Stark shift of isopropyl formate at 15 kV/cm

Treat isopropyl formate (SMILES CC(C)OC=O), with the dihedrals O–C–O–C near 0° and H–C–O–C near 35°, as a rigid rotor with principal axes a, b and c, ignoring nuclear spin and any torsion or inversion (whose tunnelling can average away a component of a real dipole). Its calculated dipole (B3LYP/def2-SVPD) is 2.06 D along the a axis, 0.52 D along the b axis and 0.66 D along the c axis. With no angular momentum about the field, a state is a function of the field's direction n = (x, y, z) in the frame (a, b, c). In GHz, with its rounded rotational constants, a coupling of 0.5034 per D·kV/cm and L = −i n×∇ on the unit sphere,

H = 6.38 L_x² + 2.48 L_y² + 2.08 L_z² − 15.6x − 3.9y − 5z.

Bound its lowest eigenvalue E, and how well 15 kV/cm orients the dipole. All claims are about this model, not about experiment.

Bounds, including derived ones and any figure marked "at least", are rounded outwards (lower ones down, upper ones up), and the field term's minimum is rounded down. Gaps and percentages come from the printed bounds.

The field term alone gives E ≥ −16.8396. To use the kinetic energy, take Barta's bound E ≥ min Hψ/ψ with ψ = exp(k·n). The linear part of this local energy is (4.56k_x − 15.6)x + (8.46k_y − 3.9)y + (8.86k_z − 5)z, and the rest is −6.38(n×k)_x² − 2.48(n×k)_y² − 2.08(n×k)_z². Cancelling the linear part, with k ≈ (3.42, 0.461, 0.564), proves E ≥ −31.5, worse than before. The better choice k = (1.47, 0.264, 0.333) has

Hψ/ψ ≈ −8.8968x − 1.6666y − 2.0496z − 0.42x² + 1.6144xy + 2.428xz − 5.2021y² + 1.1218yz − 5.8037z².

Add 6.23(x² + y² + z² − 1), which is zero, and complete the squares:

5.81(x + 0.1389y + 0.2089z − 0.7656)² + 0.9157(y + 0.4283z − 0.2351)² + 0.004656(z − 0.6738)² − 9.6886.

Done in exact fractions, this gives E ≥ −9.689.

From above, k = (1.76, 0.3, 0.38) has |⟨n⟩| = coth 2|k| − 1/(2|k|) = 0.727434, with |k| = 1.82538, and energy (0.727434/1.82538)(2.28·1.76² + 4.23·0.3² + 4.43·0.38² − 15.6·1.76 − 3.9·0.3 − 5·0.38). Hence E ≤ −8.943.

For a convergent ladder, keep the spherical harmonics up to J, and within the rest replace the field term by its minimum, about −16.8396. That lowers H and leaves only shell J + 1 coupled; higher shells lie above 2.08(J + 2)(J + 3) − 16.8396. At J = 0 the coupled levels solve E = −15.6²/[3(−12.28 − E)] − 3.9²/[3(−8.38 − E)] − 5²/[3(−7.98 − E)], and the bound is the least of all these.

J | lower | Ritz (upper) | gap/|E| | time
0 | −18 | 0 | 200% | 4 ms
1 | −11.6 | −7.5 | 46% | 4 ms
2 | −9.09 | −8.85 | 2.7% | 5 ms
3 | −8.9857 | −8.9793 | 0.071% | 6 ms
4 | −8.983819 | −8.983730 | 0.00099% | 9 ms
5 | −8.9838005 | −8.9837998 | 7.8×10⁻⁶% | 9 ms

So the exponentials miss E by 7.8% from below and 0.45% from above, and the ladder passes them at J = 2 and J = 3. Second-order perturbation theory, −(15.6²/4.56 + 3.9²/8.46 + 5²/8.86)/3 = −19.3, is too low by at least 10. Harmonic libration about the field, with quanta 8.744 and 9.846, gives half their sum less 16.8396, or −7.545, too high by at least 1.4. Taken alone, the dipole along a gives [−8.3575, −8.3574], the dipole along b gives [−0.57253, −0.57252] and the dipole along c gives [−0.87991, −0.87990]; their sum is too low by at least 0.82.

E is concave in the field, and its slope against the relative field is −√(15.6² + 3.9² + 5²)⟨cos⟩, for the angle between dipole and field. At 14.85 and 15.15 kV/cm it is at least −8.86206 and −9.10578, against at most −8.98379 midway. So (−8.86206 + 8.98379)/0.01 ≤ √(15.6² + 3.9² + 5²)⟨cos⟩ ≤ (−8.98379 + 9.10578)/0.01, and for isopropyl formate ⟨cos⟩ lies in [0.7228, 0.7245]. The last Ritz state has ⟨n⟩ = (0.702, 0.123, 0.152), uncertified, for a dipole along (0.926, 0.232, 0.297). The next eigenvalue of this H, 4.56 above E without a field, lies in [2.677017, 2.677039] by the last row's matrices, which is 11.6608 to 11.6609 above it.

Gaps and ratios use the printed bounds unless stated. Intermediate decimals and uncertified values are each rounded from full precision. The comparisons with E use the table's best bounds, which are tighter than the worked exponentials'.